Consistent marginals for the spin-½ Heisenberg trimerized chain

Each cell n ∈ ℤ has spins aₙ, bₙ and cₙ of length ½ (ħ = 1), and

H = Σₙ [aₙ·bₙ + bₙ·cₙ − 0.5 cₙ·aₙ₊₁].

Bound the ground-state energy per cell, e, by requiring a cluster's density matrix to look translation invariant.

Gaps and percentages come from the printed, rounded numbers, unless stated otherwise.

On the consecutive sites b₁, c₁, a₂, b₂, c₂, a₃ (written b₁…a₃), sharing each term equally among its copies gives

K = a₂·b₂ + (1/2) (b₁·c₁ + b₂·c₂) − (1/4) (c₁·a₂ + c₂·a₃),

whose translates add up to H. The sectors of K begin at −1.029 for total spin 0 (5 multiplets), −1.24924 for 1 (9), −0.769 for 2 (5) and 0.375 for 3 (1). So e ≥ −1.2493 (bounds are verified and rounded outwards). Averaged over translations, the true state has the same reduced density matrix (marginal) on b₁c₁a₂ and b₂c₂a₃, and minimizing ⟨K⟩ under that condition raises the bound to −1.0719. To see what matters, each row below requires one more operator to have the same mean on all its copies in the cluster. Each was picked for its gain and simplicity, from up to 13 tried at that step. Any last rows that gained almost nothing are left out.

operator | copies' means in the previous optimal density matrix | e ≥ | part of the full gain so far | lost if only this row is dropped (from unrounded values)
bₙ·cₙ | −0.74, −0.23 | −1.0879 | 91% | 75%
bₙ·aₙ₊₁ | −0.28, −0.12 | −1.0821 | 94% | 9%
cₙ·aₙ₊₁ | 0.160, 0.198 | −1.0719 | 100% | 6%

The multipliers of these conditions add terms that cancel between translates. Rounded, they give the certificate

K′ = a₂·b₂ + 0.1 b₁·c₁ + 0.9 b₂·c₂ − 0.6 c₁·a₂ + 0.1 c₂·a₃ − 0.2 b₁·a₂ + 0.2 b₂·a₃.

The sectors of K′ begin at −1.068 for total spin 0, −1.072 for 1, −1.08315 for 2 and 0.375 for 3. So e ≥ −1.0832. The last row's −1.0719 uses the multipliers before rounding, in a separate certificate.

On a₁…a₃, equal shares give −1.08106, and equal marginals on a₁…a₂ and a₂…a₃ give −1.06916.

operator | copies' means in the previous optimal density matrix | e ≥ | part of the full gain so far | lost if only this row is dropped (from unrounded values)
aₙ·aₙ₊₁ | 0.132, 0.194 | −1.07511 | 50% | 24%
aₙ·cₙ | 0.250, 0.244 | −1.07373 | 62% | 3%
(aₙ·cₙ)(bₙ·aₙ₊₁) | −0.034, −0.025 | −1.07256 | 71% | 30%
cₙ·aₙ₊₁ | 0.162, 0.177 | −1.07218 | 75% | 18%
aₙ·bₙ | −0.537, −0.491 | −1.07133 | 82% | 18%
bₙ·cₙ | −0.495, −0.486 | −1.06947 | 97% | 16%

Rounded, the multipliers of these conditions give

K″ = 0.05 a₁·b₁ + 0.95 a₂·b₂ + 0.1 b₁·c₁ + 0.9 b₂·c₂ − 0.45 c₁·a₂ − 0.05 c₂·a₃ − 0.15 a₁·a₂ + 0.15 a₂·a₃ − 0.3 a₁·c₁ + 0.3 a₂·c₂ − 0.8 (a₁·c₁)(b₁·a₂) + 0.8 (a₂·c₂)(b₂·a₃).

The sectors of K″ begin at −1.068988 for total spin ½, −1.069613 for 3/2, −1.045 for 5/2 and 0.375 for 7/2. So e ≥ −1.06962. The last row's −1.06947 uses the multipliers before rounding, and the full −1.06916 uses all the conditions, in separate certificates.

Matrix-product states of bond dimension χ give e ≤ −1.0636 (χ = 2), −1.068393 (χ = 4) and −1.068396 (χ = 8 to 32). The best product state found has −0.625000, so the correlation energy is about 0.443396. The table's three lower bounds impose no condition, equal means for the terms of H, and equal marginals. The gap from the third to −1.068396 is given relative to the correlation energy.

best cluster tried of each length | states | no condition | terms of H | marginals | gap | time
a₁…a₂ | 16 | −1.095 | −1.095 | −1.095 | 6.0% | 0.3 s
c₁…a₃ | 32 | −1.089 | −1.089 | −1.089 | 4.6% | 0.02 s
b₁…a₃ | 64 | −1.2493 | −1.0878 | −1.0719 | 0.79% | 0.03 s
a₁…a₃ | 128 | −1.08106 | −1.0750 | −1.06916 | 0.17% | 0.07 s
a₁…b₃ | 256 | −1.156 | −1.0749 | −1.06866 | 0.060% | 0.09 s
a₁…c₃ | 512 | −1.0745 | −1.0712 | −1.06853 | 0.030% | 0.1 s
a₁…a₄ | 1024 | −1.0769 | −1.0712 | −1.068419 | 0.0052% | 0.3 s
a₁…b₄ | 2048 | −1.131 | −1.0712 | −1.068410 | 0.0032% | 1 s
a₁…c₄ | 4096 | −1.0725 | −1.0700 | −1.068406 | 0.0023% | 7 s

Hence −1.068406 ≤ e ≤ −1.068396. The lower bound comes from the marginals on a₁…c₄, by a separate certificate that is not printed. On a₁…c₄, operators outside H close 99% of the gap left at −1.0700.

uncertified mean | optimum on 6 spins | on 12 | trial state
aₙ·bₙ | −0.496 | −0.495 | −0.495
bₙ·cₙ | −0.493 | −0.495 | −0.495
cₙ·aₙ₊₁ | 0.167 | 0.158 | 0.158
bₙ·aₙ₊₁ | −0.129 | −0.116 | −0.116

With coefficient g on O = cₙ·aₙ₊₁, equal marginals within a₁…a₄ and freshly optimized trial states with χ ≤ 16 give:

g | e ≥ | e ≤ | product state | gap | ⟨O⟩ at the optimum | in the trial state
−0.25 | −1.031293 | −1.031289 | −0.562500 | 0.00085% | 0.138 | 0.138
−0.5 | −1.068419 | −1.068396 | −0.625000 | 0.0052% | 0.158 | 0.158
−0.75 | −1.109987 | −1.109925 | −0.687500 | 0.015% | 0.174 | 0.174
−1 | −1.15500 | −1.15488 | −0.75000 | 0.030% | 0.186 | 0.186
−1.5 | −1.25258 | −1.25233 | −0.87500 | 0.066% | 0.203 | 0.203